What does it cost to align the spins of Bi³²⁺?

Bi³²⁺ (antimony-like bismuth) has 51 electrons and a fixed nucleus, with H = Σᵢ(−½∇ᵢ² − 83/rᵢ) + W (continuum, nonrelativistic, atomic units), where W sums 1/rᵢⱼ over 1275 pairs. Bound the lowest energy E(S) at total spin S = 1/2, 9/2, 15/2, 23/2, 31/2, 39/2, 41/2, 49/2 and 51/2, and compare it with the ground state's, E₀.

Bounds, including those on the percentage cost of full polarization, are rounded outwards (lower ones down, upper ones up). Gaps and percentages come from the printed numbers.

The Hartree–Fock determinant [Kr] 4d¹⁰ 4f⁵ ⁶H° gives E₀ ≤ −19572. A multiplet of spin S or more has a component with 51/2 + S electrons up and 51/2 − S down, which fill levels separately. Without W, shell n holds n² of each at −3444.5/n²:

S | up, by shell | down, by shell | Σ 1/(2n²) | E(S) ≥
1/2 | 1 + 4 + 9 + 12 | 1 + 4 + 9 + 11 | 119/32 | −25619
9/2 | 1 + 4 + 9 + 16 | 1 + 4 + 9 + 7 | 119/32 | −25619
15/2 | 1 + 4 + 9 + 16 + 3 | 1 + 4 + 9 + 4 | 737/200 | −25386
23/2 | 1 + 4 + 9 + 16 + 7 | 1 + 4 + 9 | 91/25 | −25076
31/2 | 1 + 4 + 9 + 16 + 11 | 1 + 4 + 5 | 787/225 | −24097
39/2 | 1 + 4 + 9 + 16 + 15 | 1 + 4 + 1 | 151/45 | −23117
41/2 | 1 + 4 + 9 + 16 + 16 | 1 + 4 | 83/25 | −22872
49/2 | 1 + 4 + 9 + 16 + 20 | 1 | 29/10 | −19979
51/2 | 1 + 4 + 9 + 16 + 21 | 0 | 121/50 | −16672

This already excludes S = 51/2 for the ground state. Smearing the 51 electrons to Gaussians of width s lowers their repulsion, and their difference from a screening charge (charges q shaped like exp(−r²/a²)) has a positive Coulomb energy. Dropping that square gives Onsager's inequality W ≥ Σᵢu(rᵢ) − D, with u(r) = maxₛ[Σq erf(r/√(a² + s²))/r − 1/(√(2π)s)] and D = ΣΣqq′/√(π(a² + a′²)). That leaves independent electrons, whose lowest levels we add up. In −½∇² − 83/r + u with no condition on the spin, (q, a) = (1.6, 0.017), (5.4, 0.049), (15.9, 0.12), (28.1, 0.33) gives D ≤ 5367.30 and, per electron, the lower bounds 1s² −3049.31, 2s² −556.62, 2p⁶ −539.73, 3s² −168.10, 3p⁶ −159.75, 3d¹⁰ −143.70, 4s² −67.88, 4p⁶ −64.07, 4d¹⁰ −56.97, 4f⁵ −47.66, so E₀ ≥ −14510.12 − 5367.30 ≥ −19878.

Refitting the screening for each S, and taking a determinant of that spin, brackets each excitation energy:

S | determinant | E(S) ≤ | E(S) ≥ | E(S) − E₀
1/2 | [Kr] 4d¹⁰ 4f⁵ | −19572 | −19878 | 0 to 306
9/2 | [Kr] 4d⁸ 4f⁷ | −19555 | −19859 | 0 to 323
15/2 | [Kr] 4d⁵ 4f⁷ 5s 5p² | −19493 | −19792 | 0 to 385
23/2 | [Ar] 3d¹⁰ 4s 4p³ 4d⁵ 4f⁷ 5s 5p³ 5d³ | −19365 | −19652 | 0 to 513
31/2 | [Ar] 3d⁶ 4s 4p³ 4d⁵ 4f⁷ 5s 5p³ 5d⁵ 5f² | −18891 | −19156 | 416 to 987
39/2 | [Ne] 3s² 3p³ 3d⁵ 4s 4p³ 4d⁵ 4f⁷ 5s 5p³ 5d⁵ 5f⁶ | −18333 | −18572 | 1000 to 1545
41/2 | [Ne] 3s 3p³ 3d⁵ 4s 4p³ 4d⁵ 4f⁷ 5s 5p³ 5d⁵ 5f⁷ | −18179 | −18410 | 1162 to 1699
49/2 | 1s² 2s 2p³ 3s 3p³ 3d⁵ 4s 4p³ 4d⁵ 4f⁷ 5s 5p³ 5d⁵ 5f⁷ 5g⁴ | −15934 | −16110 | 3462 to 3944
51/2 | 1s 2s 2p³ 3s 3p³ 3d⁵ 4s 4p³ 4d⁵ 4f⁷ 5s 5p³ 5d⁵ 5f⁷ 5g⁵ | −12825 | −12970 | 6602 to 7053

Here are the certificates for four of these rows. For S = 23/2, (q, a) = (2.1, 0.019), (8.3, 0.061), (21.6, 0.17), (18.5, 0.45) and D ≤ 5084.76 (the unrounded sum of self-energies near 92.6, 451, 1095, 303 and cross terms near 308, 299, 97.3, 1120, 382, 937). For S = 31/2, (q, a) = (2.3, 0.02), (8.2, 0.062), (19.9, 0.18), (20.4, 0.5) and D ≤ 4669.38 (the unrounded sum of self-energies near 106, 433, 878, 332 and cross terms near 327, 285, 106, 967, 375, 862). For S = 41/2, (q, a) = (2.2, 0.02), (8.5, 0.063), (16.1, 0.19), (24, 0.51) and D ≤ 4214.56 (the unrounded sum of self-energies near 96.5, 458, 544, 451 and cross terms near 319, 209, 117, 771, 448, 801). For S = 51/2, (q, a) = (1.7, 0.028), (5.9, 0.079), (15.1, 0.2), (28.1, 0.49) and D ≤ 3452.00 (the unrounded sum of self-energies near 41.2, 176, 455, 643 and cross terms near 135, 143, 110, 467, 377, 905). Lower bounds on the filled levels:

subshell | S = 23/2 | S = 31/2 | S = 41/2 | S = 51/2
1s | 1↑ 1↓ −3056.20 | 1↑ 1↓ −3072.99 | 1↑ 1↓ −3095.55 | 1↑ −3184.88
2s | 1↑ 1↓ −564.12 | 1↑ 1↓ −579.40 | 1↑ 1↓ −597.37 | 1↑ −641.84
2p | 3↑ 3↓ −547.23 | 3↑ 3↓ −562.97 | 3↑ 3↓ −581.77 | 3↑ −633.18
3s | 1↑ 1↓ −174.10 | 1↑ 1↓ −183.65 | 1↑ −194.98 | 1↑ −212.25
3p | 3↑ 3↓ −165.87 | 3↑ 3↓ −175.89 | 3↑ −187.81 | 3↑ −207.08
3d | 5↑ 5↓ −150.23 | 5↑ 1↓ −161.54 | 5↑ −174.82 | 5↑ −196.85
4s | 1↑ −72.26 | 1↑ −76.35 | 1↑ −81.23 | 1↑ −87.14
4p | 3↑ −68.48 | 3↑ −72.70 | 3↑ −77.75 | 3↑ −84.22
4d | 5↑ −61.49 | 5↑ −66.01 | 5↑ −71.48 | 5↑ −78.51
4f | 7↑ −52.32 | 7↑ −57.30 | 7↑ −63.54 | 7↑ −70.40
5s | 1↑ −38.04 | 1↑ −39.41 | 1↑ −41.21 | 1↑ −43.20
5p | 3↑ −36.26 | 3↑ −37.65 | 3↑ −39.49 | 3↑ −41.63
5d | 3↑ −33.05 | 5↑ −34.49 | 5↑ −36.39 | 5↑ −38.61
5f | empty | 2↑ −30.53 | 7↑ −32.50 | 7↑ −34.41
5g | empty | empty | empty | 5↑ −29.31

So E(23/2) ≥ −14567.10 − 5084.76 ≥ −19652, E(31/2) ≥ −14485.95 − 4669.38 ≥ −19156, E(41/2) ≥ −14194.76 − 4214.56 ≥ −18410 and E(51/2) ≥ −9517.71 − 3452.00 ≥ −12970. As −19156 > −19572, every ground state of Bi³²⁺ has S ≤ 29/2. S = 23/2 is not excluded: its determinant is 207 above the best one, but its gap is 287. Between neighbouring rows the bounds prove E(23/2) < E(31/2), E(31/2) < E(39/2), E(41/2) < E(49/2) and E(49/2) < E(51/2).

Each gap, split by evaluating the steps in the determinant, against its exchange energy X (uncertified):

S | gap | smearing loss | dropped square | the rest | X | gap/X
1/2 | 306 | 134 | 169 | 3 | 322 | 0.95
9/2 | 304 | 133 | 169 | 2 | 323 | 0.94
15/2 | 299 | 130 | 165 | 4 | 320 | 0.93
23/2 | 287 | 124 | 161 | 2 | 319 | 0.90
31/2 | 265 | 113 | 149 | 3 | 306 | 0.87
39/2 | 239 | 101 | 135 | 3 | 299 | 0.80
41/2 | 231 | 98 | 131 | 2 | 300 | 0.77
49/2 | 176 | 72 | 102 | 2 | 277 | 0.64
51/2 | 145 | 53 | 90 | 2 | 257 | 0.56

From S = 1/2 to 51/2 the antiparallel pairs, which no Fermi hole keeps apart, go from 650 to 0, and the smearing loss from 42% to 21% of X. Full polarization costs between 33.7% and 35.5% of the total binding energy.